Sum-rule bounds on the frontier π polarizability of picolinic acid

Picolinic acid, C₆H₅NO₂, has the SMILES OC(=O)c1ccccn1, whose order numbers its heavy atoms. It is held planar, with these (y, z) in Å: O1 (1.19, 2.69), C2 (−0.02, 2.09), O3 (−1.07, 2.71), C4 (0.05, 0.59), C5 (−1.16, −0.12), C6 (−1.10, −1.51), C7 (0.15, −2.13), C8 (1.29, −1.33), N9 (1.26, 0.01), H on O1 (1.00, 3.65). The other hydrogens lie on the outer bisectors, with C–H = 1.09 Å. Ĥ is the Coulomb Hamiltonian of 8 of its 10 valence π electrons (56 electrons in all are frozen) in 8 orbitals: π₂² π₃² π₄² π₅² of Hartree–Fock (RHF) in 6-31G, and the 4 virtual π combinations closest to the STO-3G space. Its rounded integrals define a finite-basis problem, not the continuum one. Energies are in Eh, with totals counted from E(RHF) = −434.110 Eh. The Fock levels are π₂ −0.557 (22% on N9), π₃ −0.484 (48% on O3), π₄ −0.399 (37% on C6), π₅ −0.369, π₆ 0.133 (20% on C2), π₇ 0.190 (31% on C8), π₈ 0.277 (36% on C2) and π₉ 0.429 (19% on C4). Percentages are uncertified weights of orbitals on atoms and, below, of vectors in excitations i → a of the RHF determinant (only the largest are listed).

ψ is the lowest of 1764 ¹A′ states (in Cs). An excited state n, at ω above it, has strength s = |⟨n|Z|ψ⟩|², where Z sums the electrons' coordinates. Bound α_zz = 2Σs/ω, and likewise α_yy, in atomic units, from the sums m_k = Σsωᵏ, which are expectation values in ψ, and a sharp floor under ω. Bounds are rounded outwards. Widths are taken from the printed bounds; other table entries, intermediate steps and diagnostics use unrounded values.

Z takes ψ into 1763 excited ¹A′ states, as 46% π₅ → π₆, 28% π₄ → π₇ and 5.6% π₄ → π₆. The lowest (24% π₅ → π₆) has ω ≥ Δ = 0.231. Both ψ and Δ come from an untimed diagonalization, and are then verified. The sums are m₀ = 5.69796, m₁ = 2.30014, m₂ = 0.982436 and m₃ = 0.461407. Putting every ω at Δ gives Unsöld's α_zz ≤ 2m₀/Δ = 11.396/0.231 ≈ 49.4. The mean is a₁ = m₁/m₀ = 0.40368, so by convexity α_zz ≥ 11.396/0.40368 ≈ 28.2. With the variance b₁² = m₂/m₀ − a₁² ≈ 0.00946, the worst case is a 2×2 matrix with elements a₁, b₁ and a* that has one level at Δ. That needs a* = 0.231 + 0.00946/(0.40368 − 0.231) ≈ 0.2858, so α_zz ≤ 11.396/(0.40368 − 0.00946/0.2858) ≈ 30.8. From m₃ the true element is a₂ ≈ 0.7984, and 11.396/(0.40368 − 0.00946/0.7984) ≈ 29.08 is a lower bound again. In general the sums through m_2k fix k Lanczos steps, and α_zz = 2m₀/(a₁ − b₁²/(a₂ − b₂²/…)). As the derivatives of 1/ω alternate in sign, this is too low when cut off after a_k (Gauss), and too high when closed by the a* that puts a pole at Δ (Radau):
k | a_k | b_k | a* | α_zz ≥ | ≤ | width/middle
1 | 0.4037 | 0.09728 | 0.2858 | 28.2 | 30.8 | 8.8%
2 | 0.7984 | 0.3331 | 0.4474 | 29.08 | 29.49 | 1.4%
3 | 0.9514 | 0.5089 | 0.7449 | 29.23 | 29.35 | 0.41%
4 | 1.372 | 0.6436 | 0.8910 | 29.281 | 29.319 | 0.13%
5 | 1.637 | 0.7535 | 0.9921 | 29.296 | 29.309 | 0.044%
6 | 1.810 | 0.8975 | 1.216 | 29.3010 | 29.3058 | 0.016%

The 6 steps take 18 ms. At k = 2, Gauss puts the rounded strengths 5.404 at 0.381 and 0.294 at 0.821, and Radau 0.491 at 0.231, 5.101 at 0.408 and 0.106 at 1.011. The uncertified spectrum's main lines are 1.13 at 0.335 (33% π₅ → π₆), 1.02 at 0.364 (19% π₅ → π₆) and 1.96 at 0.407 (41% π₅ → π₇). Radau's pole at Δ gives 14% of its bound, but the real level only 3.6% of α_zz. The upper side has 45% of the unrounded slack. The oscillator strengths sum to 2m₁ = 4.60, against 8 active electrons.

Y takes ψ into 1763 excited ¹A′ states, as 24% π₅ → π₇, 21% π₄ → π₆ and 12% π₃ → π₆. The lowest (24% π₅ → π₆) has ω ≥ Δ = 0.231. Here m₀ = 6.105, so α_yy ≤ 12.21/0.231 ≈ 52.9, and then:
k | a_k | b_k | a* | α_yy ≥ | ≤ | width/middle
1 | 0.4679 | 0.09317 | 0.2676 | 26.0 | 28.1 | 7.8%
2 | 0.8223 | 0.2915 | 0.3842 | 26.69 | 26.93 | 0.90%
3 | 0.9180 | 0.3827 | 0.5054 | 26.773 | 26.817 | 0.16%

By each table's last row, the difference α_zz − α_yy lies in [2.4840, 2.5328], and its sign is settled at k = 1. At a frequency ν < 0.231, 2/ω becomes 1/(ω − ν) + 1/(ω + ν). At k = 6, the ν² coefficient of α_zz lies in [210.8, 212.1], and α_zz(ν) in:
ν | k = 1 | k = 2 | k = 6
0.069 | [29.0, 32.4] | [30.05, 30.65] | [30.345, 30.358]
0.14 | [32.0, 39.6] | [33.5, 35.4] | [34.224, 34.323]
0.21 | [38.7, 92.4] | [41.5, 58.8] | [44.2, 47.5]